Slicing a valley into transverse oscillators

(a) A particle in two dimensions has H = −∇² + V with V = 3x⁴ − x + 64(y − x²)² (ħ²/2m = 1). E₀ is its lowest energy. Bound E₀ from below by solving for y at fixed x, and from above by a trial state.
(b) As in (a), with V = 3x⁴ − 4x + 64(y − x²)².

Bounds are rounded outwards (lower ones down, upper ones up). Gaps and percentages come from the rounded numbers as printed.

(a) At fixed x the y oscillator has energy at least 8. So E₀ is at least the lowest level of a particle on the line, for which now V = 3x⁴ − x + 8. For real W(x), integrating ‖ψ′ + Wψ‖² by parts gives H = A†A + U, with A = d/dx + W and U = V + W′ − W². As A†A ≥ 0, E₀ ≥ inf U, and a number lies under U if the difference can be written with no negative term.

With W = ax, U = 3x⁴ − a²x² − x + a + 8, and inf U is largest near a = 1.26. For W = x,
  W′ = 1 and W² = x²
  U = 3x⁴ − x² − x + 9
  U − 42/5 = 3x⁴ − x² − x + 3/5 = 3(x² − 1/3)² + (x − 1/2)² + 1/60 ≥ 0
so E₀ ≥ 42/5 = 8.4.

With W = bx + a, U = 3x⁴ − b²x² − (2ab + 1)x − a² + b + 8, and inf U is largest near a = −0.332 and b = 1.51. For W = x − 1/2,
  W′ = 1 and W² = x² − x + 1/4
  U = 3x⁴ − x² + 35/4
  U − 26/3 = 3x⁴ − x² + 1/12 = 3(x² − 1/6)² ≥ 0
so E₀ ≥ 26/3 > 8.66.

Upper bound, in the plane. Under ψ², let x and y − κx² be independent Gaussians with variances α and β, and means x₀ and 0. The Gaussian has ⟨H⟩ = 1/(4α) + 1/(4β) + κ²(x₀² + α)/β + 3x₀⁴ + 18x₀²α + 9α² − x₀ + 64β + (1 − κ)²(64x₀⁴ + 384x₀²α + 192α²), and α = 1/8, β = 1/15, κ = 2/3 and x₀ = 1/30 give E₀ ≤ 2 + 15/4 + 227/270 + 118579/1080000 + 64/15 + 154579/455625 < 11.31.

So 8.66 ≤ E₀ ≤ 11.31, a gap of 23% of the zero-point energy (11.3). Numerically (uncertified) E₀ ≈ 11.019. On the same scale the lower bounds 8.40 and 8.66 miss it by 23% and 21%, and the upper by 2.6%. The problem on the line has its level near 9.466, so slicing causes 66% of the best lower bound's miss.

(b) At fixed x the y oscillator has energy at least 8. So E₀ is at least the lowest level of a particle on the line, for which now V = 3x⁴ − 4x + 8.

With W = ax², U = (3 − a²)x⁴ + (2a − 4)x + 8, and inf U is largest near a = 1.65. For W = 3x²/2,
  W′ = 3x and W² = 9x⁴/4
  U = 3x⁴/4 − x + 8
  U − 59/8 = 3x⁴/4 − x + 5/8 = (3/4)(x² − 1/2)² + (3/4)(x − 2/3)² + 5/48 ≥ 0
so E₀ ≥ 59/8 > 7.37.

With W = kx² + bx + a, U = (3 − k²)x⁴ − 2bkx³ − (2ak + b²)x² + (−2ab + 2k − 4)x − a² + b + 8, and inf U is largest near a = −0.875, b = 1.17 and k = 1.12. For W = x² + 3x/2 − 1,
  W′ = 2x + 3/2 and W² = x⁴ + 3x³ + x²/4 − 3x + 1
  U = 2x⁴ − 3x³ − x²/4 + x + 17/2
  U − 41/5 = 2x⁴ − 3x³ − x²/4 + x + 3/10 = 2(x² − 3x/4 − 7/20)² + (1/40)(x − 1)² + 3/100 ≥ 0
so E₀ ≥ 41/5 = 8.2.

Upper bound, in the plane. The Gaussian has ⟨H⟩ = 1/(4α) + 1/(4β) + κ²(x₀² + α)/β + 3x₀⁴ + 18x₀²α + 9α² − 4x₀ + 64β + (1 − κ)²(64x₀⁴ + 384x₀²α + 192α²), and α = 1/8, β = 3/40, κ = 3/4 and x₀ = 1/8 give E₀ ≤ 2 + 10/3 + 135/128 − 1325/4096 + 24/5 + 241/1024 < 11.10.

So 8.20 ≤ E₀ ≤ 11.10, a gap of 23% of the zero-point energy (12.8). Numerically (uncertified) E₀ ≈ 10.695. On the same scale the lower bounds 7.37 and 8.20 miss it by 26% and 19%, and the upper by 3.2%. The problem on the line has its level near 8.587, so slicing causes 84% of the best lower bound's miss.